Ising network of six spins with a mode that stretches one bond and shortens another

With Pauli matrices X, Y, Z, and no cut-off on the quanta, whose energy is the unit,
H = h + a†a + gV(a + a†), g = 1,
h = X₁ + X₂ + X₃ + X₄ + X₅ + X₆ + 0.5(Z₁Z₂ + Z₁Z₃ + Z₁Z₅ + Z₂Z₃ + Z₂Z₄ + Z₂Z₆ + Z₃Z₄ + Z₃Z₅ + Z₃Z₆ + Z₄Z₅ + Z₅Z₆),
V = Z₁Z₂ − Z₃Z₄.
Enclose the lowest energy E.

Bounds are rounded outwards (lower ones down, upper ones up). Gaps come from the printed numbers.

h has the lowest level −6.593. With |A|² = A†A, dropping |a + gV|² leaves h − V² ≥ −9.001, where
V² = 2 − 2Z₁Z₂Z₃Z₄.
The bound ignores the commutators
C = [h, V] = −2i(Y₁Z₂ + Z₁Y₂ − Y₃Z₄ − Z₃Y₄),
D = [V, C] = −4(X₁ + X₂ + X₃ + X₄),
C†C = 16 + 8(X₁X₂ + X₃X₄) − 8(Y₁Z₂Y₃Z₄ + Y₁Z₂Z₃Y₄ + Z₁Y₂Y₃Z₄ + Z₁Y₂Z₃Y₄).

Eigenstates have ⟨[H, Va]⟩ = ⟨(C − V)a − gV²⟩ = 0. Adding cg times this and its adjoint turns the square into |a + g(1 − c)V − gcC|², and leaves h − g²[(1 + c²)V² − c(1 − c)D + c²C†C]. Its lowest level, a lower bound on E for any c, is at least −8.653 at c = 0.03, −8.465 at 0.05, −8.156 at 0.1, −8.285 at 0.15 and −9.204 at 0.2 (near the best of eleven values tried, 30 ms in all). For c = 0.1 the operator is
h − 1.01V² + 0.09D − 0.01C†C = −2.18 + 0.64(X₁ + X₂ + X₃ + X₄) + X₅ + X₆ − 0.08(X₁X₂ + X₃X₄) + 0.5(Z₁Z₂ + Z₁Z₃ + Z₁Z₅ + Z₂Z₃ + Z₂Z₄ + Z₂Z₆ + Z₃Z₄ + Z₃Z₅ + Z₃Z₆ + Z₄Z₅ + Z₅Z₆) + 0.08(Y₁Z₂Y₃Z₄ + Y₁Z₂Z₃Y₄ + Z₁Y₂Y₃Z₄ + Z₁Y₂Z₃Y₄) + 2.02Z₁Z₂Z₃Z₄.

The adiabatic bound works with the coordinate q = (a + a†)/2 instead. The zero-point energy of an oscillator of frequency κ gives a†a ≥ (1 − κ²)q² − (1 − κ)/2, and what is left can be minimized at each q. The lowest level of h + 2qV is concave in q, so it lies above its chords, and its slope is at most 4 in size. At q = −2.4, −2, …, 2.4 it is at least −12.838, −11.363, −9.95, −8.645, −7.543, −6.803, −6.593, −6.979, −7.876, −9.093, −10.473, −11.936, −13.444. With κ = 0.05 the worst piece is −4.621 − 3.6575q + 0.9975q² − 0.475, at q ≈ 1.833, so E ≥ −8.449. A finer and wider grid gives −8.442 at κ = 0.05, and a coherent state at q = 1.8 gives E ≤ −7.956.

Ritz gives −6.977 with 1 quantum, −7.222 with 2, −7.655 with 4, −7.977 with 8 and −8.0061048 with 16. From below, E ≥ x if every 64×64 pivot Fₙ = h + n − x − (n + 1)g²VFₙ₊₁⁻¹V is positive, where a completed square shows Fₙ ≥ n/2 for large n. With that and Ritz at 32 quanta, E is in [−8.0061076, −8.0061075] (0.2 s). Relative to the shift from h's level (≈ 1.41) the gaps are 71% (square), 11% (commutator) and 31% (adiabatic).

uncertified means | h | V² | D | C†C
lowest level at c = 0 | −6.07 | 2.93 | 12.91 | 17.15
at c = 0.1 | −5.43 | 3.35 | 9.12 | 16.04
Ritz state, with ⟨a†a⟩ ≈ 3.2 | −4.71 | 3.60 | 5.84 | 23.69

As g varies, with the lower bounds on the left:
g | square | commutator (c) | adiabatic (κ) | E | coherent state
0.25 | −6.709 | −6.638 (0.15) | −6.654 (0.9) | [−6.618, −6.617] | −6.593
0.5 | −7.086 | −6.790 (0.15) | −6.797 (0.65) | [−6.706, −6.705] | −6.598
0.75 | −7.810 | −7.131 (0.15) | −7.184 (0.2) | [−6.951, −6.950] | −6.742
1 | −9.001 | −8.156 (0.1) | −8.442 (0.05) | [−8.007, −8.006] | −7.956
1.5 | −13.162 | −12.674 (0.05) | −13.129 (0.05) | [−12.640, −12.639] | −12.630
2 | −19.771 | −19.547 (0.03) | −20.028 (0) | [−19.530, −19.529] | −19.527